Bose–Bose mixture on the kagome lattice at filling 1/4 + 1/4

Each site of the infinite kagome lattice (corner-sharing triangles) holds any number of bosons a and b, with n = n_a + n_b. A site has 4 neighbours.
H = −Σ_⟨ij⟩ K_ij + Σ u_i, with K_ij = a_i†a_j + b_i†b_j + h.c. and u = 2n_a(n_a − 1) + 2n_b(n_b − 1) + n_a n_b.
Bound e, the lowest energy per site at mean density ⟨n_a⟩ = 1/4 and ⟨n_b⟩ = 1/4.

Bounds and percentage ranges are rounded outwards (lower ends down, upper ends up). Gaps and other percentages come from the printed numbers.

Anderson's bound writes H as a sum of overlapping cluster Hamiltonians h, each at least its lowest level. A chemical potential handles the density: replacing u by v = u + 4n shifts e by 2. Each h conserves N = Σ n, so small N can be diagonalized (levels at or near the minimum are rounded down, to certified floors). For the tail of large N, h is bounded by a sum of one-site floors, since ±K_ij ≤ n_i + n_j, and minimizing over the composition gives u ≥ (5/4)n² − 2n.
A bond has h = −K₁₂ + ¼(v₁ + v₂). On |a, b⟩, |ab, 0⟩ (symmetrized) it is [2, −2; −2, 9/4]. For N = 0…2 the lowest levels, with their (N_a, N_b), are 0, −0.0001 (1, 0), 0.121 (1, 1). For whole n the floor is 0.3125n² − 0.5n ≥ 0.44n − 0.63 on each end, so h ≥ 0.44N − 1.26, which is at least 0.06 from N = 3 on. So e ≥ −2 + 2 × (−0.0001) ≥ −2.001.

For the star of bonds around a site, let h be 0.52u + 1.69n at the centre, plus the mean of 0.48u + 1.53n − 2K over its 4 neighbours. For N = 0…6 the lowest levels, with their (N_a, N_b), are 0, −0.158 (1, 0), −0.2768 (1, 1), −0.2771 (2, 1), −0.245 (2, 2), −0.109 (3, 2), 0.058 (3, 3), and none is below 0.329 from there to N = 11. For whole n the floor is 0.65n² − 1.35n ≥ 0.6n − 1.3 on the centre and 0.15n² − 0.3575n ≥ 0.6n − 1.5225 on each of 4 tips, so h ≥ 0.6N − 7.39, which is at least −0.19 from N = 12 on. The stars add up to H with u replaced by u + 3.22n, so e ≥ −1.61 − 0.2771 ≥ −1.888.

Trial states bound e from above. The best Gutzwiller product of one-site states that was found has probabilities P(0), P(1), … ≈ 0.577, 0.352, 0.066, 0.005, <0.001, … with |⟨a⟩| = 0.49 and |⟨b⟩| = 0.49. From its unrounded amplitudes, on-site energy 0.172 and hopping −1.943 give e ≤ −1.771. Products of clusters of 2 sites, holding 1/4 of the bonds, give −1.774. Those of 3 sites, holding 1/2 of the bonds, give −1.779.

In the table, a cluster's bonds first have equal weights within a class, each with its share of its ends. Then each u, n_a, n_b and bond gets its own weight. The chemical potential is optimized for every entry. Sectors up to the listed N are certified one by one, on symmetric states, which hold the lowest level by Perron–Frobenius. A double star is a bond and every bond that touches it. A star's rim is the bonds among its tips. 'With all neighbours' adds every adjacent site, and all bonds among them. An asterisk means that the tail's floor is reached, so a higher N could do better. Gaps from the reweighted bounds to −1.779 are relative to T = 1.94, the size of the hopping energy in the cluster product.
clusters | sites | N ≤ | states in the largest sector | e ≥ (equal) | e ≥ (reweighted) | gap | seconds
bonds | 2 | 18 | 50 | −2.001 | −2.001 | 11% | 0.5
pairs of adjacent bonds | 3 | 5 | 32 | −1.948 | −1.948 | 8.7% | 0.1
triangles | 3 | 5 | 12 | −1.948 | −1.948 | 8.7% | 0.06
stars | 5 | 11 | 1572 | −1.890 | −1.887 | 5.6% | 3
stars with their rims | 5 | 11 | 3756 | −1.890 | −1.887 | 5.6% | 5
double stars | 7 | 10 | 33911 | −2.098* | −1.944* | 8.5% | 23
bonds with all neighbours | 7 | 10 | 33911 | −1.993* | −1.944* | 8.5% | 23

Once averaged over the lattice's symmetries, a state has the same ⟨n⟩, ⟨u⟩ and ⟨K⟩ throughout each class, and reweighting exploits that. The optimum of the equally weighted stars with their rims has these uncertified averages:
part | averages | its best share of the class's u or K
α: 1 site of degree 4 | ⟨n⟩ = 0.51, ⟨u⟩ = 0.098 | 0.47
β: 4 sites of degree 2 | ⟨n⟩ = 0.49, ⟨u⟩ = 0.084 | 0.53
4 bonds α–β | ⟨K⟩ = 0.99 | 0.91
2 bonds β–β | ⟨K⟩ = 0.98 | 0.09
After reweighting, ⟨u⟩ = 0.093 on sites and ⟨K⟩ = 0.99 on bonds. Leaving the weights of n, of u or of the bonds unoptimized gives −1.889, −1.888 or −1.889. With all weights free, also making equivalent sites agree on every P(n) up to n = 4 adds nothing visible. At the reweighted optimum (−1.887) the 5-site cluster has N = 2 and 3 with weights 0.50 and 0.50, and P(n) ≈ 0.561, 0.379, 0.058, 0.002, <0.001, … on a site of degree 4, against 0.574, 0.357, 0.064, 0.005, <0.001, … in the cluster product. Thus −1.887 ≤ e ≤ −1.779, and the Gutzwiller bound is too high by 0.41% to 6.0% of T.

With the hopping scaled by s, using reweighted stars:
s | e ≥ | Gutzwiller e ≤
1/4 | −0.425 | −0.364
1/2 | −0.904 | −0.815
3/4 | −1.394 | −1.288
5/4 | −2.383 | −2.259
3/2 | −2.880 | −2.750
2 | −3.876 | −3.737
As e is concave in s, the true hopping energy at s = 1 is at least (−3.876 + 1.779)/1 = −2.097 and at most (−1.779 + 0.425)/0.75 < −1.805.